Barta bounds for the 6fσ level of KF²⁷⁺ at R = 0.6

An electron in ℝ³ has H = −½Δ − 19/r_A − 9/r_B in atomic units, with A and B fixed 0.6 apart. With ξ = (r_A+r_B)/0.6 and η = (r_B−r_A)/0.6, 6fσ is f(ξ)g(η), where f has 2 nodes and g has 3 nodes. We enclose its energy E without any integral.

Bounds are rounded outwards (lower ones down, upper ones up). Gaps come from the printed bounds.

For E = −(50/9)p², 2r_Ar_B(H−E) acts on fg as the sum of
X = −(ξ²−1)∂² − 2ξ∂ + p²(ξ²−1) − 16.8ξ and Y = −(1−η²)∂² + 2η∂ + p²(1−η²) − 6η.
X's third eigenvalue α and Y's fourth β grow with p and cancel at 6fσ, so α + β ≥ 0 at some p proves E ≥ −(50/9)p². Barta's inequality, applied between the nodes, keeps them within the ranges of Xf/f and Yg/g for trial functions with the right numbers of nodes. These ratios have poles unless Xf and Yg vanish at the nodes.

From below, take p = 1.525, t = (ξ−1)/(ξ+1) in [0,1), and f = (ξ+1)^(4.509) e^(−1.525ξ)h(t). Then Xf/f has the term (3.05×5.509 − 16.8)ξ ≥ 0.00245, and the rest is −18.2615 − 20.3311t − [t(1−t)²h″ + (1 + 0.918t − 8.018t²)h′]/h. Put h = (t−0.2521)(t−0.5489)exp(∫v dt) with v ≈ 0.8923 − 0.3273t, which makes Xf vanish at 0.2521 and 0.5489. That makes the rest
−13.3652 − 1.0474t + 3.3132t² − 3.0596t³ + 0.7985t⁴ − 0.1072t⁵,
whose turning and end values are −13.3652 at t = 0, −13.4661 at 0.22, −13.3499 at 0.73 and −13.4677 at 1. Adding the ξ term's 0.00245, α ≥ −13.466.
Put g = (η+0.659)(η−0.245)(η−0.856)exp(∫v dη) with v ≈ 0.7420 + 0.2040η − 0.0143η², which makes Yg vanish at −0.659, 0.245 and 0.856. Then Yg/g = 2.3256 − 6η − 2.3256η² − (1−η²)(0.7545 + 0.2740η + 0.0203η² − 0.0058η³ + 0.0002η⁴) + 2η(0.7420 + 0.2040η − 0.0143η²) − (−11.9352 − 4.6831η − 1.2111η² + 0.0859η³), the last bracket coming from differentiating the factor (η+0.659)(η−0.245)(η−0.856). That is
13.5063 − 0.1070η + 0.0276η² + 0.1653η³ + 0.0201η⁴ − 0.0058η⁵ + 0.0002η⁶,
whose turning and end values are 13.5017 at η = −1, 13.5481 at −0.56, 13.4789 at 0.40 and 13.6067 at 1. So β ≥ 13.478, α + β ≥ 0.012, and E ≥ −(50/9)(1.525)² ≥ −12.921. Here and below, coefficients are shown rounded, but each step and value uses the exact ones.

From above, take p = 1.515, and f = (ξ+1)^(4.544) e^(−1.515ξ)h(t). Then Xf/f has the term (3.03×5.544 − 16.8)ξ ≤ −0.00168, and the rest is −18.3123 − 20.6479t − [t(1−t)²h″ + (1 + 1.028t − 8.088t²)h′]/h. Put h = (t−0.2584)(t−0.5533)exp(∫v dt) with v ≈ 0.9435 − 0.4078t, which makes Xf vanish at 0.2584 and 0.5533. That makes the rest
−13.5785 − 0.8890t + 3.4099t² − 3.8546t³ + 1.1020t⁴ − 0.1663t⁵,
whose turning and end values are −13.5785 at t = 0, −13.6494 at 0.18, −13.5847 at 0.56 and −13.9764 at 1. Adding the ξ term's −0.00168, α ≤ −13.580.
Put g = (η+0.659)(η−0.245)(η−0.855)exp(∫v dη) with v ≈ 0.7495 + 0.1924η − 0.0481η², which makes Yg vanish at −0.659, 0.245 and 0.855. Then Yg/g = 2.2952 − 6η − 2.2952η² − (1−η²)(0.7542 + 0.1922η − 0.0351η² − 0.0185η³ + 0.0023η⁴) + 2η(0.7495 + 0.1924η − 0.0481η²) − (−11.9865 − 4.8378η − 1.1122η² + 0.2888η³)
= 13.5274 + 0.1447η − 0.0087η² − 0.1743η³ − 0.0374η⁴ − 0.0185η⁵ + 0.0023η⁶,
whose turning and end values are 13.5318 at η = −1, 13.4717 at −0.57, 13.5732 at 0.47 and 13.4353 at 1. So β ≤ 13.574, α + β ≤ −0.006, and E ≤ −(50/9)(1.515)² ≤ −12.751.

At p = 1.525, α's floor −13.466 becomes −14.29 with the node 0.2521 at 0.2421, −17.73 with the node 0.2521 at 0.2621, −23.89 with the node 0.5489 at 0.5389 and −14.90 with the node 0.5489 at 0.5589. At p = 1.525, β's floor 13.478 becomes 12.17 with the node −0.659 at −0.709, 11.58 with the node −0.659 at −0.609, 11.58 with the node 0.245 at 0.195, 11.41 with the node 0.245 at 0.295, 6.61 with the node 0.856 at 0.806 and 6.56 with the node 0.856 at 0.906. Without (ξ+1)^(4.509), Xf/f would fall like −13.75ξ and give no bound.

Tuning p, the nodes and the polynomials in the two exponents, of the listed degrees in t and η, gives these bounds on E. It starts from a fit to the finite-difference results below. The slack is how far the floors lie under α and β at the true p.
degrees | lower | upper | gap/(−E) | slack under α, β | time
2, 3 | −12.875 | −12.805 | 0.55% | 0.06, 0.0008 | 0.1 s
2, 4 | −12.875 | −12.805 | 0.55% | 0.06, 0.0008 | 0.2 s
3, 5 | −12.8310 | −12.8221 | 0.069% | 0.003, 7×10⁻⁵ | 0.1 s
3, 6 | −12.8310 | −12.8221 | 0.069% | 0.003, 2×10⁻⁶ | 0.2 s
4, 7 | −12.8293 | −12.8282 | 0.0086% | 0.0008, <10⁻⁶ | 0.2 s
5, 9 | −12.82873 | −12.82858 | 0.0012% | 5×10⁻⁵, <10⁻⁶ | 0.2 s
6, 11 | −12.828705 | −12.828689 | 0.00012% | 1×10⁻⁵, <10⁻⁶ | 0.2 s

Finite differences, uncertified, give E ≈ −12.8287 and α = −β ≈ −13.52, with f vanishing at t ≈ 0.255 and 0.551 and g vanishing at η ≈ −0.659, 0.245 and 0.855.